The order of the low levels of LiHe₃⁷⁺ (line with spacings R, 2R/3 and R, R = 1 bohr)

Two electrons move in the continuum around fixed nuclei: He(1), Li, He(2) and He(3) lie on a line in that order, with spacings R, 2R/3 and R, where R = 1. In atomic units Ĥ = h₁ + h₂ + 1/r₁₂, with h = −∇²/2 − 2/r_He(1) − 3/r_Li − 2/r_He(2) − 2/r_He(3). Energies omit the nuclear repulsion, 6/0.6667 + 4/1 + 6/1 + 4/1.6667 + 6/1.6667 + 4/2.6667 ≈ 26.50. The point group is C∞v, of whose rotations about the z axis only multiples of 45° are used to sort the states. Levels are numbered 1¹Σ⁺, 2¹Σ⁺, … in each sector. How much of their order can be proved?

Bounds are rounded outwards (lower ones down, upper ones up). Gaps come from the printed numbers.

The states of h below −2.87 are counted by the eigenvalues above 1 of its Birman–Schwinger kernel. Expanding that in 1540 Sturmians, with a bound on the rest, shows that eigenvalue number 16 is at most 0.956, so there are only 15: 7×σ + 3×π + δ. Gaussian orbitals |i⟩ approximate those, and 3×π + 4×σ + δ more allow for correlation. Bounds on their residuals prove h ≥ Σ eᵢ|i⟩⟨i| − 2.87(1 − P), where P projects on all 27. These are the main ones used below, with their radius about the centre of charge, their mean inverse distance from each kind of centre (which shows where they sit) and their e:

orbital | √⟨r²⟩ | ⟨1/r_He(1)⟩ | ⟨1/r_Li⟩ | ⟨1/r_He(2)⟩ | ⟨1/r_He(3)⟩ | e
1σ | 0.569 | 0.91 | 2.94 | 1.86 | 0.68 | −10.867
2σ | 1.01 | 1.00 | 1.33 | 1.73 | 1.13 | −7.653
3σ | 1.38 | 1.58 | 1.06 | 0.87 | 1.12 | −6.277
1π | 1.10 | 0.72 | 1.16 | 1.07 | 0.64 | −5.425
4σ | 1.4 | 0.87 | 1.20 | 1.28 | 1.43 | −4.943
5σ | 1.5 | 0.75 | 0.85 | 0.91 | 0.56 | −4.219

Without repulsion a configuration has its bare energy, the sum of its e. A state with an electron outside P is only known to lie above −10.867 − 2.87 = −13.737, a ceiling on every bound from these orbitals. Bazley's projection restores part of the repulsion: by Cauchy–Schwarz, 1/r₁₂ is at least the operator that is (Q r₁₂ Q)⁻¹ on a set Q of configurations and 0 elsewhere, so that replacement lowers every level. Here Q holds all 729 products, and the true Ĥ in the same space gives upper bounds (10 s). Each gap is relative to the level's distance below the one-electron ion at −10.865.

level | leading configuration (uncertified) | its bare energy | lower | upper | gap
1¹Σ⁺ | (1σ)² 98% | −10.867 − 10.867 = −21.734 | −20.069 | −19.931 | 1.5%
1³Σ⁺ | 1σ 2σ 99% | −10.867 − 7.653 = −18.520 | −17.596 | −17.576 | 0.30%
2¹Σ⁺ | 1σ 2σ 95% | −10.867 − 7.653 = −18.520 | −17.289 | −17.216 | 1.1%
2³Σ⁺ | 1σ 3σ 99% | −10.867 − 6.277 = −17.144 | −16.360 | −16.336 | 0.44%
3¹Σ⁺ | 1σ 3σ 96% | −10.867 − 6.277 = −17.144 | −16.239 | −16.163 | 1.4%
1³Π | 1σ 1π 98% | −10.867 − 5.425 = −16.292 | −15.363 | −15.343 | 0.45%
1¹Π | 1σ 1π 96% | −10.867 − 5.425 = −16.292 | −15.219 | −15.169 | 1.2%
3³Σ⁺ | 1σ 4σ 98% | −10.867 − 4.943 = −15.810 | −15.004 | −14.966 | 0.93%
4¹Σ⁺ | 1σ 4σ 92% | −10.867 − 4.943 = −15.810 | −14.812 | −14.679 | 3.5%
5¹Σ⁺ | 1σ 5σ 63% | −10.867 − 4.219 = −15.086 | −14.364 | −14.328 | 1.0%
4³Σ⁺ | 1σ 5σ 99% | −10.867 − 4.219 = −15.086 | −14.356 | −14.329 | 0.78%

The same calculation puts every other level at −14.240 or above, so exactly 5·1 + 1·2 + 4·3 + 1·6 = 25 states lie lower, counting each level's spin and spatial degeneracy. The proved order is 1¹Σ⁺ < 1³Σ⁺ < 2¹Σ⁺ < 2³Σ⁺ < 3¹Σ⁺ < 1³Π < 1¹Π < 3³Σ⁺ < 4¹Σ⁺ < {5¹Σ⁺, 4³Σ⁺}, with overlapping enclosures in braces.

Separate Temple–Lehmann bounds with correlated Gaussians narrow 1¹Σ⁺ to [−19.941495, −19.941376], 1³Σ⁺ to [−17.579021, −17.578252], 2¹Σ⁺ to [−17.22401, −17.22332], 3¹Σ⁺ to [−16.1741, −16.1723] and 1³Π to [−15.34720, −15.34602].

Where one configuration makes up at least half of both a triplet and a singlet of the same symmetry, the best of these enclosures test Hund's rule. The means are those of the pure configuration in each spin:

configuration | levels | ⟨r₁₂⟩ | ⟨1/r₁₂⟩ | singlet − triplet | lower level
1σ 2σ | 1³Σ⁺, 2¹Σ⁺ | 1.20, 0.953 | 0.974, 1.44 | [0.354242, 0.355701] | triplet
1σ 3σ | 2³Σ⁺, 3¹Σ⁺ | 1.39, 1.34 | 0.822, 1.02 | [0.1619, 0.1877] | triplet
1σ 1π | 1³Π, 1¹Π | 1.20, 1.07 | 0.981, 1.22 | [0.12702, 0.17820] | triplet
1σ 4σ | 3³Σ⁺, 4¹Σ⁺ | 1.47, 1.43 | 0.843, 1.11 | [0.154, 0.325] | triplet
1σ 5σ | 4³Σ⁺, 5¹Σ⁺ | 1.50, 1.48 | 0.773, 0.859 | [−0.035, 0.028] | undecided